27 free fermions in a polyomino of 16 squares

· A B · ·
C D E · ·
F G H · ·
I J K L M
N O P · ·

A to P are unit squares. Spinless fermions fill the lowest 27 levels λₙ of the continuum −∇² in their union, which has hard walls. Bound each level and the total energy. Which level is sin πx sin πy?

Bounds are rounded outwards (lower ones down, upper ones up). Gaps and percentages come from the printed bounds.

With area 16, the Li–Yau bound on the sum is 2π×27²/16 ≥ 286.2. Cutting the region into rectangles, and freeing each side that isn't entirely wall, lowers every level. A rectangle's levels are π² times the sum of (half-waves/length)² along x and y:

piece | size | hard on | levels/π²
AB | 2×1 | left, right, top | (1/2)² + (1/2)² = 1/2; 1 + (1/2)² = 5/4; too high: (1/2)² + (3/2)² = 5/2
CDEFGHIJKNOP | 3×4 | left, bottom | (1/6)² + (1/8)² = 25/576; (1/6)² + (3/8)² = 97/576; (1/2)² + (1/8)² = 17/64; (1/2)² + (3/8)² = 25/64; (1/6)² + (5/8)² = 241/576; (1/2)² + (5/8)² = 41/64; (5/6)² + (1/8)² = 409/576; (1/6)² + (7/8)² = 457/576; (5/6)² + (3/8)² = 481/576; (1/2)² + (7/8)² = 65/64; (5/6)² + (5/8)² = 625/576; (1/6)² + (9/8)² = 745/576; (7/6)² + (1/8)² = 793/576; (5/6)² + (7/8)² = 841/576; (7/6)² + (3/8)² = 865/576; (1/2)² + (9/8)² = 97/64; (7/6)² + (5/8)² = 1009/576; (1/6)² + (11/8)² = 1105/576; (5/6)² + (9/8)² = 1129/576; (7/6)² + (7/8)² = 1225/576; (1/2)² + (11/8)² = 137/64; (3/2)² + (1/8)² = 145/64; (3/2)² + (3/8)² = 153/64; too high: (5/6)² + (11/8)² = 1489/576
LM | 2×1 | right, bottom, top | (1/4)² + 1 = 17/16; (3/4)² + 1 = 25/16; too high: (5/4)² + 1 = 41/16

Hard partitions raise every level:

piece | size | levels/π²
AB, LM | 2×1 | (1/2)² + 1 = 5/4; 1 + 1 = 2; too high: (3/2)² + 1 = 13/4
CDEFGHIJKNOP | 3×4 | (1/3)² + (1/4)² = 25/144; (1/3)² + (1/2)² = 13/36; (2/3)² + (1/4)² = 73/144; (1/3)² + (3/4)² = 97/144; (2/3)² + (1/2)² = 25/36; (2/3)² + (3/4)² = 145/144; 1 + (1/4)² = 17/16; (1/3)² + 1 = 10/9; 1 + (1/2)² = 5/4; (2/3)² + 1 = 13/9; 1 + (3/4)² = 25/16; (1/3)² + (5/4)² = 241/144; (4/3)² + (1/4)² = 265/144; 1 + 1 = 2; (2/3)² + (5/4)² = 289/144; (4/3)² + (1/2)² = 73/36; (4/3)² + (3/4)² = 337/144; (1/3)² + (3/2)² = 85/36; 1 + (5/4)² = 41/16; (2/3)² + (3/2)² = 97/36; (4/3)² + 1 = 25/9; (5/3)² + (1/4)² = 409/144; (5/3)² + (1/2)² = 109/36; too high: (1/3)² + (7/4)² = 457/144

Crouzeix–Raviart levels μₙ on triangles of diameter at most h give 1/λₙ ≤ 1/μₙ + (0.1893h)² (Liu). This proves λ₂₉ ≥ 28.9, which lets the Lehmann–Goerisch method turn 28 piecewise polynomial Ritz functions into lower bounds. Level by level, there are four lower bounds and two upper ones:

n | ≥ cut | ≥ enclosing 5×5 box | ≥ Liu | ≥ Lehmann | ≤ Ritz | ≤ partitioned
1 | 0.42 | 0.78 | 1.56 | 1.56555 | 1.56556 | 1.72
2 | 1.66 | 1.97 | 3.00 | 3.01816 | 3.01817 | 3.57
3 | 2.62 | 1.97 | 4.59 | 4.61662 | 4.61663 | 5.01
4 | 3.85 | 3.15 | 5.09 | 5.10635 | 5.10636 | 6.65
5 | 4.12 | 3.94 | 6.54 | 6.56977 | 6.56978 | 6.86
6 | 4.93 | 3.94 | 7.58 | 7.60697 | 7.60698 | 9.94
7 | 6.32 | 5.13 | 9.23 | 9.30660 | 9.30663 | 10.49
8 | 7.00 | 5.13 | 9.62 | 9.68142 | 9.68144 | 10.97
9 | 7.83 | 6.71 | 10.85 | 10.91300 | 10.91301 | 12.34
10 | 8.24 | 6.71 | 11.39 | 11.45549 | 11.45550 | 12.34
11 | 10.02 | 7.10 | 11.88 | 11.94483 | 11.94484 | 12.34
12 | 10.48 | 7.89 | 12.93 | 13.00554 | 13.00556 | 14.26
13 | 10.70 | 7.89 | 14.13 | 14.21211 | 14.21213 | 15.43
14 | 12.33 | 9.86 | 15.15 | 15.26124 | 15.26127 | 16.52
15 | 12.76 | 9.86 | 15.84 | 15.97006 | 15.97009 | 18.17
16 | 13.58 | 10.26 | 16.10 | 16.20854 | 16.20857 | 19.74
17 | 14.41 | 10.26 | 18.35 | 18.50880 | 18.50882 | 19.74
18 | 14.82 | 11.44 | 18.88 | 19.04047 | 19.04052 | 19.74
19 | 14.95 | 11.44 | 19.59 | 19.73920 | 19.73921 | 19.81
20 | 15.42 | 12.63 | 19.60 | 19.76429 | 19.76434 | 20.02
21 | 17.28 | 13.42 | 20.99 | 21.21544 | 21.21553 | 23.10
22 | 18.93 | 13.42 | 22.09 | 22.30471 | 22.30483 | 23.31
23 | 19.34 | 14.60 | 23.58 | 23.81810 | 23.81838 | 25.30
24 | 20.99 | 14.60 | 24.11 | 24.34242 | 24.34281 | 26.60
25 | 21.12 | 15.79 | 24.69 | 24.97040 | 24.97072 | 27.42
26 | 22.36 | 15.79 | 25.80 | 26.08442 | 26.08511 | 28.04
27 | 23.59 | 16.18 | 27.04 | 27.37628 | 27.37749 | 29.89

Below, bracketing sums the cut and partitioned columns, and the finer Liu row and the last row sum theirs. The other rows are separate runs. Rows with a polynomial degree use Lehmann–Goerisch and Ritz, on meshes that are plain or graded towards the re-entrant corners. Liu's totals are compared with the last upper bound.

method | size | total ≥ | total ≤ | gap/upper | time
bracketing | 3 and 3 pieces | 320 | 440 | 27% | –
Liu, h = 0.35 | 728 edges | 358.8 | – | 11% | 0.2 s
Liu, h = 0.088 | 12128 edges | 400.2 | – | 0.84% | 2.8 s
degree 2 | 217 functions | no bound, as Ritz value 28 is 29.55 | 418.2 | – | 20 ms
degree 3 | 517 functions | 397.8 | 404.5 | 1.7% | 60 ms
degree 3, graded | 823 functions | 400.0 | 404.1 | 1.0% | 0.1 s
degree 5, graded | 3241 functions | 403.6067 | 403.6103 | 0.00089% | 0.3 s

The function sin πx sin πy vanishes on every grid line, so 2π² = 19.739… is an exact level. Only the enclosure of λ₁₉ contains it, so it is that level, and simple. It has 16 nodal domains, where Courant's theorem allows 19.